Which solvable potential comes closest to a Cornell potential with a softened coupling for strangeonium?

In the continuum in three dimensions, H = −2∇² + V(r), in GeV and GeV⁻¹, for two quarks of mass 0.5, with V(r) = −0.6(1 − e^(−r))/r + 0.16r. With n radial nodes, bound the levels (n = 0, ℓ = 3), (n = 1, ℓ = 2), (n = 2, ℓ = 1) and (n = 0, ℓ = 6) by pointwise comparison with solvable potentials. Errors, in brackets, are relative to the kinetic energy.

Bounds are rounded outwards (lower ones down, upper ones up). Errors and the gap come from the printed numbers.

Let U be V plus the centrifugal term. If U − W ≥ c everywhere, min–max puts each level above c plus W's level, and U − W ≤ c puts it below. Each c is proved in interval arithmetic, for rounded parameters. Only some of the forms tried are listed. On each side the last is the best, leaving aside any that barely improves on a simpler one. Errors are measured from the middle of the node count's interval.

For n = 0, ℓ = 3, U = −0.6(1 − e^(−r))/r + 0.16r + 24/r², and a validated node count gives 1.79248 < E < 1.79249, with a kinetic energy near 0.653.
- The Coulomb form, W = 2[s(s − 1)/r² − b/r], has the level 2[−b²/(2n + 2s)²]. With s = 4 and b = 4.46: W = 24/r² − 8.92/r and U − W ≥ 2.3076, tightest at r ≈ 7.2. Adding 2[−(4.46/8)²] ≈ −0.62161 gives E ≥ 1.685 (16%).
- The Pöschl–Teller form, W = 2[α²s(s − 1)/sinh²(αr) − α²b(b + 1) sech²(αr)], has the level 2[−α²(b − s − 2n)²] if b > s + 2n. With α = 0.073, s = 3.72 and b = 15.7: W = 0.1078419072/sinh²(0.073r) − 2.79442102 sech²(0.073r) and U − W ≥ 3.31879, tightest at r ≈ 5.3 and 9.3. Adding 2[−(0.073·11.98)²] ≈ −1.52964 gives E ≥ 1.7891 (0.52%).
- From below, the search found no gain from moving s away from 4 in the Coulomb form.
- The oscillator form, W = 2[s(s − 1)/r² + b²r²], has the level 2[b(4n + 2s + 1)]. With s = 4 and b = 0.0735: W = 24/r² + 0.0108045r² and U − W ≤ 0.5138, tightest at r ≈ 7.9. Adding 2[0.0735·9] ≈ 1.3230 gives E ≤ 1.837 (6.8%).
- The trigonometric Rosen–Morse form, W = 2[s(s − 1)α²/sin²(αr) − bα cot(αr)], has the level 2[−b²/(2n + 2s)² + α²(n + s)²] inside a wall at π/α. With α = 0.13, s = 5.08 and b = 4.8: W = 0.70055232/sin²(0.13r) − 1.248 cot(0.13r) and U − W ≤ 1.37246, tightest at r ≈ 5.7 and 9.5. Adding 2[0.6604² − (4.8/10.16)²] ≈ 0.42586 gives E ≤ 1.7984 (0.91%).
- From above, the search found no gain from moving s away from 4 in the oscillator form.
The gap is 1.4%. This is how far the two best curves lie from U:
r | 4 | 5.6 | 7.5 | 9.7 | 12
probability inside r | 2% | 15% | 49% | 85% | 98%
Pöschl–Teller, below | 0.0136 | 0.0002 | 0.0016 | 0.0003 | 0.0162
trigonometric Rosen–Morse, above | 0.0375 | 0.0001 | 0.0022 | 0.0001 | 0.0230

For n = 1, ℓ = 2, U = −0.6(1 − e^(−r))/r + 0.16r + 12/r², and a validated node count gives 2.0054 < E < 2.0055, with a kinetic energy near 0.724.
- Coulomb, with s = 3 and b = 4.45: W = 12/r² − 8.9/r and U − W ≥ 2.3048, tightest at r ≈ 7.2. Adding 2[−(4.45/8)²] ≈ −0.61883 gives E ≥ 1.685 (44%).
- Pöschl–Teller, with α = 0.074, s = 2.75 and b = 15.9: W = 0.0527065/sinh²(0.074r) − 2.94291192 sech²(0.074r) and U − W ≥ 3.3552, tightest at r ≈ 11. Adding 2[−(0.074·11.15)²] ≈ −1.3616 gives E ≥ 1.993 (1.7%).
- Oscillator, with s = 3 and b = 0.0681: W = 12/r² + 0.00927522r² and U − W ≤ 0.6221, tightest at r ≈ 9.0. Adding 2[0.0681·11] ≈ 1.4982 gives E ≤ 2.121 (16%).
- Trigonometric Rosen–Morse, with α = 0.14, s = 3.94 and b = 3.92: W = 0.45407712/sin²(0.14r) − 1.0976 cot(0.14r) and U − W ≤ 1.3848, tightest at r ≈ 3.8 and 11. Adding 2[0.6916² − (3.92/9.88)²] ≈ 0.6418 gives E ≤ 2.027 (3.0%).

For n = 2, ℓ = 1, U = −0.6(1 − e^(−r))/r + 0.16r + 4/r², and a validated node count gives 2.2180 < E < 2.2181, with a kinetic energy near 0.794.
- Coulomb, with s = 2 and b = 4.44: W = 4/r² − 8.88/r and U − W ≥ 2.302, tightest at r ≈ 7.2. Adding 2[−(4.44/8)²] ≈ −0.6161 gives E ≥ 1.685 (67%).
- Pöschl–Teller, with α = 0.078, s = 1.8 and b = 15.3: W = 0.01752192/sinh²(0.078r) − 3.03457752 sech²(0.078r) and U − W ≥ 3.2849, tightest at r ≈ 2.5 and 12. Adding 2[−(0.078·9.5)²] ≈ −1.0982 gives E ≥ 2.186 (4.0%).
- Oscillator, with s = 2 and b = 0.0645: W = 4/r² + 0.0083205r² and U − W ≤ 0.708, tightest at r ≈ 10. Adding 2[0.0645·13] ≈ 1.6770 gives E ≤ 2.385 (21%).
- Trigonometric Rosen–Morse, with α = 0.14, s = 3.04 and b = 3.62: W = 0.24310272/sin²(0.14r) − 1.0136 cot(0.14r) and U − W ≤ 1.5436, tightest at r ≈ 2.9 and 13. Adding 2[0.7056² − (3.62/10.08)²] ≈ 0.7378 gives E ≤ 2.282 (8.1%).

For n = 0, ℓ = 6, U = −0.6(1 − e^(−r))/r + 0.16r + 84/r², and a validated node count gives 2.60043 < E < 2.60044, with a kinetic energy near 0.905.
- Coulomb, with s = 7 and b = 9.34: W = 84/r² − 18.68/r and U − W ≥ 3.4016, tightest at r ≈ 11. Adding 2[−(9.34/14)²] ≈ −0.8902 gives E ≥ 2.511 (9.9%).
- Pöschl–Teller, with α = 0.049, s = 6.57 and b = 28.6: W = 0.1757287098/sinh²(0.049r) − 4.06518112 sech²(0.049r) and U − W ≥ 4.92923, tightest at r ≈ 13. Adding 2[−(0.049·22.03)²] ≈ −2.33051 gives E ≥ 2.5987 (0.19%).
- Oscillator, with s = 7 and b = 0.0605: W = 84/r² + 0.0073205r² and U − W ≤ 0.8202, tightest at r ≈ 11. Adding 2[0.0605·15] ≈ 1.8150 gives E ≤ 2.636 (3.9%).
- Trigonometric Rosen–Morse, with α = 0.092, s = 8.71 and b = 9.35: W = 1.1367846048/sin²(0.092r) − 1.7204 cot(0.092r) and U − W ≤ 1.89509, tightest at r ≈ 8.5 and 13. Adding 2[0.80132² − (9.35/17.42)²] ≈ 0.70805 gives E ≤ 2.6032 (0.31%).

By these comparisons, the step from (n = 0, ℓ = 3) up to (n = 1, ℓ = 2) is between 0.194 and 0.238, which proves their order.